Zero-range trimers of two neutrons in a spin singlet and a ¹⁸C core

Two neutrons in a spin singlet and a ¹⁸C core are at rest in the continuum, with orbital angular momentum L = 0. Units are MeV and fm, with ħ²/2m = 20.74 and 1.16. The n–¹⁸C and n–n pairs have zero-range s-wave forces, which act only while the third particle's wave number q is below Λ = 1.2. The scattering length is a₁ = −3, −10, −20, ∞, 50, 15 or 6 for the first, with a₂ = −18.7. Enclose the trimers' energies E = −B.

Bounds and ranges are rounded outwards (lower ends down, upper ends up), with λ and each entry of Schur's maximum rounded up. Percentage excesses come from the printed bounds.

Counting levels. Below the dimer threshold, the number of levels under −B equals the number of eigenvalues above 1 of the Skorniakov–Ter-Martirosian kernel K(q, q′) on 0 < q < Λ (Birman–Schwinger). With k = ħ²/2m, a pair ij and its spectator l have kinetic energy κp² + νq², where κ = kᵢ + kⱼ and ν = kₗ + kᵢkⱼ/κ, and d(q) is the pair's inverse scattering amplitude. Passing a particle k from a pair κ to a pair κ′ contributes w/(π sin φ) times the Legendre function Q₀(z) = artanh(1/z), where sin φ = k/√(κκ′) and w counts the exchanges:
n–¹⁸C has κ = 21.9 and ν ≈ 21.84, so d₁(q) = √(0.9972q² + 0.04566B) − 1/a₁;
n–n has κ = 41.48 and ν = 11.53, so d₂(q) = √(0.2780q² + 0.02411B) − 1/a₂;
w = 1 and sin φ ≈ 0.05297 give K₁₁ ≈ 6.009 Q₀[(21.9q² + 21.9q′² + B)/(2.32qq′)]/√(d₁(q) d₁(q′));
w = √2 and sin φ ≈ 0.6881 give K₁₂ ≈ 0.6542 Q₀[(41.48q² + 21.9q′² + B)/(41.48qq′)]/√(d₁(q) d₂(q′)).
K is symmetric, and its other blocks vanish. These decimals are rounded, and everything is calculated from the unrounded κ, ν and sin φ.

Scale invariance. At B = 1/a = 0 and without the cut-off, each block multiplies q^(is − 1/2) by 2w sinh(φs)/[s sin 2φ cosh(πs/2)], with q measured in units of √κ. At s = 0 these form the matrix [1.0019, 2.1495; 2.1495, 0], whose top eigenvalue is at most λ = 2.709. It falls to 1 at s₀ ∈ [1.11496, 1.11497], so when every a is infinite there is an Efimov tower, with energy ratios tending to exp(2π/s₀) ≈ 280. Since Q₀ is positive and falls as B grows, Schur's test rules out levels below −B if d(q) ≥ λq√(ν/κ) for all q < Λ. Take a₁ = −20. The worst q is Λ, so B ≤ max of κ(λΛ√(ν/κ) + 1/a)² − νΛ², that is of 193 and 97.8.

Sharper tests. A trace of K² or K⁴ below 1 also excludes levels. For two-sided bounds, K is interpolated at n Gauss points on each of about 6 panels (more at shallower depths). Analyticity bounds the error in the Hilbert–Schmidt norm by a δ ∝ 3⁻ⁿ, and no eigenvalue moves by more. For the lowest level:
test | B ≥ | B ≤ | its excess over the best lower bound | time
Schur's test | – | 193 | 17685% | <0.01 s
tr K² < 1 | – | 2.27 | 109% | 0.06 s
tr K⁴ < 1 | – | 1.29 | 19% | 0.1 s
n = 7, δ ≈ 0.089 | 0.58 | 1.9 | 75% | 0.1 s
n = 10, δ ≈ 0.0033 | 1.06 | 1.11 | 2.3% | 0.1 s
n = 14, δ ≈ 4.0×10⁻⁵ | 1.0848 | 1.0855 | 0.031% | 0.1 s
n = 19, δ ≈ 1.7×10⁻⁷ | 1.085169 | 1.085175 | 0.00055% | 0.2 s
At that level K's largest eigenvalues in size are about 1.000, −0.621, 0.207, −0.136 and 0.046; all but the 1 are slack in the traces. The leading eigenvector is 62% n–¹⁸C and 38% n–n. As the depth below threshold shrinks, the three highest eigenvalues rise (uncertified; the trace runs over all, unrounded):
depth | first | second | third | tr K²
100 | 0.0665 | 0.00053 | 6.3×10⁻⁶ | 0.006162
10 | 0.4606 | 0.0353 | 0.00340 | 0.2949
1 | 1.016 | 0.2149 | 0.0483 | 1.501
0.1 | 1.329 | 0.4434 | 0.1488 | 2.754
0.01 | 1.428 | 0.5765 | 0.2400 | 3.376
0.0001 | 1.449 | 0.6221 | 0.2915 | 3.589
1×10⁻⁶ | 1.449 | 0.6229 | 0.2930 | 3.595

The spectrum, with n = 19 (14 for the last column) and up to five levels. Depths are measured from the threshold.
a₁ | threshold B | depths of the levels | any other is shallower than
−3 | 0 | [0.004058, 0.004062] | 3×10⁻⁸
−10 | 0 | [0.8051, 0.8052] | 3×10⁻⁸
−20 | 0 | [1.085, 1.086] | 3×10⁻⁸
∞ | 0 | [1.407, 1.408]; [5.442×10⁻⁵, 5.444×10⁻⁵] | 3×10⁻⁸
50 | 0.008760 | [1.540, 1.541]; [0.002098, 0.002099] | 9×10⁻⁷
15 | 0.09733 | [1.810, 1.811] | 1×10⁻⁵
6 | 0.6083 | [2.217, 2.218] | 6×10⁻⁵
At a₁ = −3, −10 and −20 the trimer is Borromean, as no pair binds.